A lower bound on the ³P° energy of Co²¹⁺, starting from three moments of the distance between electrons

In Co²¹⁺, N = 6 electrons move around a fixed nucleus of charge Z = 27. In atomic units their nonrelativistic Hamiltonian is H = Σ h_i + Σ 1/r_ij, with h = −½∇² − Z/r and the second sum over the 15 pairs. We bound E, the lowest energy with total spin S = 1, orbital angular momentum L = 1 and odd parity, in the continuum and not just in a basis set. H conserves those and the z components of S and L, so we fix them all. States and levels of H always mean those of this sector. Working is shown rounded, but the final bounds have been verified in interval arithmetic from the exact integrals. Bounds on E are rounded outwards, and the windows between them come from the printed numbers. Some other working uses unrounded values, so its last digits may not match, and a number printed as zero may only be small.

Shells and pairs
The levels of h are −Z²/2n², which is −364.5 for the K shell (1s) and −91.125 for the L shell (2s and 2p). Call everything orthogonal to them external, or X. There h ≥ −Z²/18 = −40.5. The lowest occupation of the shells is K²L⁴, with a one-electron energy of −(3/2)Z² = −1093.5. Its only ³P° term comes from the configuration 1s² 2s 2p³.

The mean of any function of r₁₂ in a pair state is a combination of the direct and exchange radial integrals F^k and G^k of its k-th Legendre component. For Z = 1 these are:
integral | r₁₂ | 1/r₁₂ | 1/r₁₂²
F⁰(1s,1s) | 35/16 | 5/8 | 2/3
F⁰(1s,2s) | 1007/162 | 17/81 | 0.09007
G⁰(1s,2s) | −896/19683 | 16/729 | 512/10935
F⁰(1s,2p) | 2549/486 | 59/243 | 0.08833
G¹(1s,2p) | −896/2187 | 112/2187 | 256/3645
F⁰(2s,2s) | 2167/256 | 77/512 | 4/105
F⁰(2s,2p) | 2001/256 | 83/512 | 17/420
G¹(2s,2p) | −837/256 | 45/512 | 3/56
F⁰(2p,2p) | 1815/256 | 93/512 | 11/210
F²(2p,2p) | −165/256 | 45/512 | 2/21

They scale as 1/Z, Z and Z². Here are the pair states at Z = 27, with the mean number of pairs that the ³P° term has in each.
pair | number | integrals | ⟨r₁₂⟩ | ⟨1/r₁₂⟩ | ⟨1/r₁₂²⟩
1s² ¹S | 1 | F⁰ | 0.08102 | 16.88 | 486.0
1s2s ¹S | 1/2 | F⁰ + G⁰ | 0.2285 | 6.259 | 99.79
1s2s ³S | 3/2 | F⁰ − G⁰ | 0.2319 | 5.074 | 31.53
1s2p ¹P° | 3/2 | F⁰ + (1/3)G¹ | 0.1892 | 7.016 | 81.46
1s2p ³P° | 9/2 | F⁰ − (1/3)G¹ | 0.1993 | 6.095 | 47.33
2s² ¹S | 0 | F⁰ | 0.3135 | 4.061 | 27.77
2s2p ¹P° | 1/2 | F⁰ + (1/3)G¹ | 0.2491 | 5.168 | 42.52
2s2p ³P° | 5/2 | F⁰ − (1/3)G¹ | 0.3299 | 3.586 | 16.49
2p² ¹S | 2/3 | F⁰ + (2/5)F² | 0.2530 | 5.854 | 65.96
2p² ³P | 3/2 | F⁰ − (1/5)F² | 0.2674 | 4.430 | 24.30
2p² ¹D | 5/6 | F⁰ + (1/25)F² | 0.2616 | 4.999 | 40.96
The pairs 2s² ¹S and 2p² ¹S have the same symmetry. The element between them, −G¹(2s,2p)/√3, is 0.06991 for r₁₂ and −1.370 for 1/r₁₂.

The upper bound
Summed over the pairs, the repulsion is 16.88 + (1/2)·6.259 + (3/2)·5.074 + (3/2)·7.016 + (9/2)·6.095 + (1/2)·5.168 + (5/2)·3.586 + (2/3)·5.854 + (3/2)·4.430 + (5/6)·4.999 = 91.8, so the hydrogenic state has the energy −1001.7. With Z − q in place of Z in its orbitals, it has −(3/2)(Z² − q²) + 3.401(Z − q). That is least at q = 1.13, and gives E ≤ −1003.5. Hydrogenic orbitals with the separate charges 26.6 for 1s, 25.5 for 2s and 24.3 for 2p, made orthogonal in order of n, give E ≤ −1005.0.

A first lower bound
Bazley's inequality says that 1/r₁₂ ≥ Π(Π r₁₂ Π)⁻¹Π for any projector Π on pair states. For each pair we may choose Π according to where the other electrons are, since that commutes with everything that acts on the pair. Take Π to project on the KK, KL or LL pair states, whichever makes the number of K electrons 2. The resulting Hamiltonian conserves the occupation of the shells. With two K electrons, each pair within the K and L shells keeps a repulsion of 1/⟨r₁₂⟩. The exception is 2s² ¹S with 2p² ¹S, whose 2 × 2 matrix has to be inverted. That gives them 3.399 and 4.211, with −0.9392 between them. All other pairs keep nothing.

In K²L⁴ the repulsion kept is 12.34 + (1/2)·4.376 + (3/2)·4.312 + (3/2)·5.286 + (9/2)·5.017 + (1/2)·4.014 + (5/2)·3.032 + (2/3)·4.211 + (3/2)·3.740 + (5/6)·3.822 = 72.7, which gives an energy of −1020.8. In K²L³X, the K and L electrons must have spin 1/2 or 3/2. Of such terms, 1s² 2s² 2p with 1s² 2p³ ²P° keeps the least repulsion, 12.34 + 4.376 + 3·4.312 + (1/2)·5.286 + (3/2)·5.017 + 3.399 + (1/2)·4.014 + (3/2)·3.032 = 49.8 in 1s² 2s² 2p, likewise 54.5 in 1s² 2p³, and −0.8 between them. The lower eigenvalue of that matrix is 49.7. In the same way, each other occupation that occurs in the sector has a floor under its energy.
occupation | one-electron energy ≥ | lowest term | repulsion kept | floor
K²L³X | −1042.9 | 1s² 2s² 2p with 1s² 2p³ ²P° | 49.7 | −993.2
K²L²X² | −992.2 | 1s² 2s² with 1s² 2p² ¹S | 32.8 | −959.4
KL⁵ | −820.1 | – | 0 | −820.1
KL⁴X | −769.5 | – | 0 | −769.5
KL³X² | −718.9 | – | 0 | −718.9
L⁶ | −546.8 | – | 0 | −546.8
L⁵X | −496.1 | – | 0 | −496.1
L⁴X² | −445.5 | – | 0 | −445.5
Of the remaining occupations that symmetry doesn't rule out, K²LX³ has the lowest floor, −920.6.
Every floor is higher, so E ≥ −1020.9.

Spending the spare energy
The other occupations have energy to spare, and we can trade it for more repulsion in the lowest one. Write V = 1/r₁₂, W = Π(Π r₁₂ Π)⁻¹Π and Q = 1 − Π. Bazley's inequality loses Δ = ΠVΠ − W. For any operator Y, expanding (1 − r₁₂Y)†V(1 − r₁₂Y) ≥ 0 gives V ≥ Y + Y† − Y†r₁₂Y. With Y = (1 − τ)W + τVΠ, that is V ≥ ΠVΠ − (1 − τ)²Δ + τ(QVΠ + ΠVQ). The last term takes the pair out of Π, and we remove it by completing a square with any κ > 0:
V ≥ ΠVΠ − (1 − τ)²Δ − τ²σ²/κ − κQ, where σ² = ΠV²Π − (ΠVΠ)².
The best τ is Δκ/(Δκ + σ²), which recovers τΔ. In return, a pair that is outside Π now attracts with strength κ. We use this only where the other electrons' shells are those of K²L⁴ less a pair in Π, with its own κ and τ for KK, KL and LL pairs, and keep Bazley's inequality elsewhere.

For example, 1s2p ³P° has Δ = 6.095 − 1/0.1993 = 1.08 and σ² = 47.33 − 6.095² = 10.2. For small κ a class of pairs recovers about κΔ²/σ². Q can be divided as well. Let a pair with both electrons external pay κ′ in place of κ. If σ′² is the share of σ² that comes from such states, then σ²/κ becomes (σ² − σ′²)/κ + σ′²/κ′. Finding σ′² takes further exact integrals, beyond the three moments. Summed over the pairs:
pairs | Δ | σ² | σ′² | Δ²/σ²
KK | 4.53 | 201 | 140 | 0.10
KL | 9.53 | 133 | 49.4 | 0.68
LL | 5.07 | 57.2 | 35.3 | 0.45

Each other occupation pays for every pair whose removal leaves the same shells as removing a pair from K²L⁴. Its spare energy, the height of its floor above −1020.8, has to cover both that payment and the gain in the bound.
occupation | spare energy | payment
K²L³X | 27.6 | 2κ_KL + 3κ_LL
K²L²X² | 61.4 | κ′_LL
KL⁵ | 200.7 | 5κ_KK + 10κ_KL
KL⁴X | 251.3 | κ_KK + 4κ_KL
KL³X² | 301.9 | κ′_KL
L⁶ | 474.1 | 15κ_KK
L⁵X | 524.7 | 5κ_KK
L⁴X² | 575.3 | κ′_KK

The occupation with the least to spare for each payment is K²L³X. A unit of its spare energy buys at first 0.68/2 = 0.34 from KL pairs or 0.45/3 = 0.15 from LL pairs, if κ′ = κ. It pays nothing for KK pairs, so only the other occupations limit κ_KK. We optimize the prices in several forms, to two digits, and note which occupation has the least left over.
form | κ_KK | κ_KL | κ_LL | κ′_KK | κ′_KL | κ′_LL | least left over | gain
all equal | 4.6 | 4.6 | 4.6 | 4.6 | 4.6 | 4.6 | K²L³X | 4.3
only KK pairs | 31 | 0 | 0 | 31 | 0 | 0 | L⁶ | 1.9
only KK and KL pairs | 17 | 11 | 0 | 17 | 11 | 0 | K²L³X | 5.5
only KK and LL pairs | 31 | 0 | 7.8 | 31 | 0 | 7.8 | K²L³X | 3.9
κ′ = κ in each class | 24 | 7.4 | 2.3 | 24 | 7.4 | 2.3 | K²L³X | 5.7
all free | 26 | 6.1 | 2.3 | 560 | 290 | 52 | K²L³X | 8.4

The proof
KK pairs: σ²/κ is 61.6/26 + 140/560 = 2.62, so take τ = 0.63 ≈ 4.53/(4.53 + 2.62). The loss is 0.37²·4.53 + 0.63²·2.62 = 1.66.
KL pairs: σ²/κ is 83.8/6.1 + 49.4/290 = 13.9, so take τ = 0.41 ≈ 9.53/(9.53 + 13.9). The loss is 0.59²·9.53 + 0.41²·13.9 = 5.65.
LL pairs: σ²/κ is 21.9/2.3 + 35.3/52 = 10.2, so take τ = 0.33 ≈ 5.07/(5.07 + 10.2). The loss is 0.67²·5.07 + 0.33²·10.2 = 3.39.
So K²L⁴ keeps a repulsion of 91.8 − 10.7 = 81.1, for an energy of −1012.4. After paying, the lowest other floors are −993.2 − 2·6.1 − 3·2.3 = −1012.3 for K²L³X, −959.4 − 52 = −1011.4 for K²L²X² and −820.1 − 5·26 − 10·6.1 = −1011.1 for KL⁵.

Result
−1012.4 ≤ E ≤ −1005.0. The window of 7.4 is 8.1% of the hydrogenic state's repulsion, where Bazley's inequality alone left 15.9.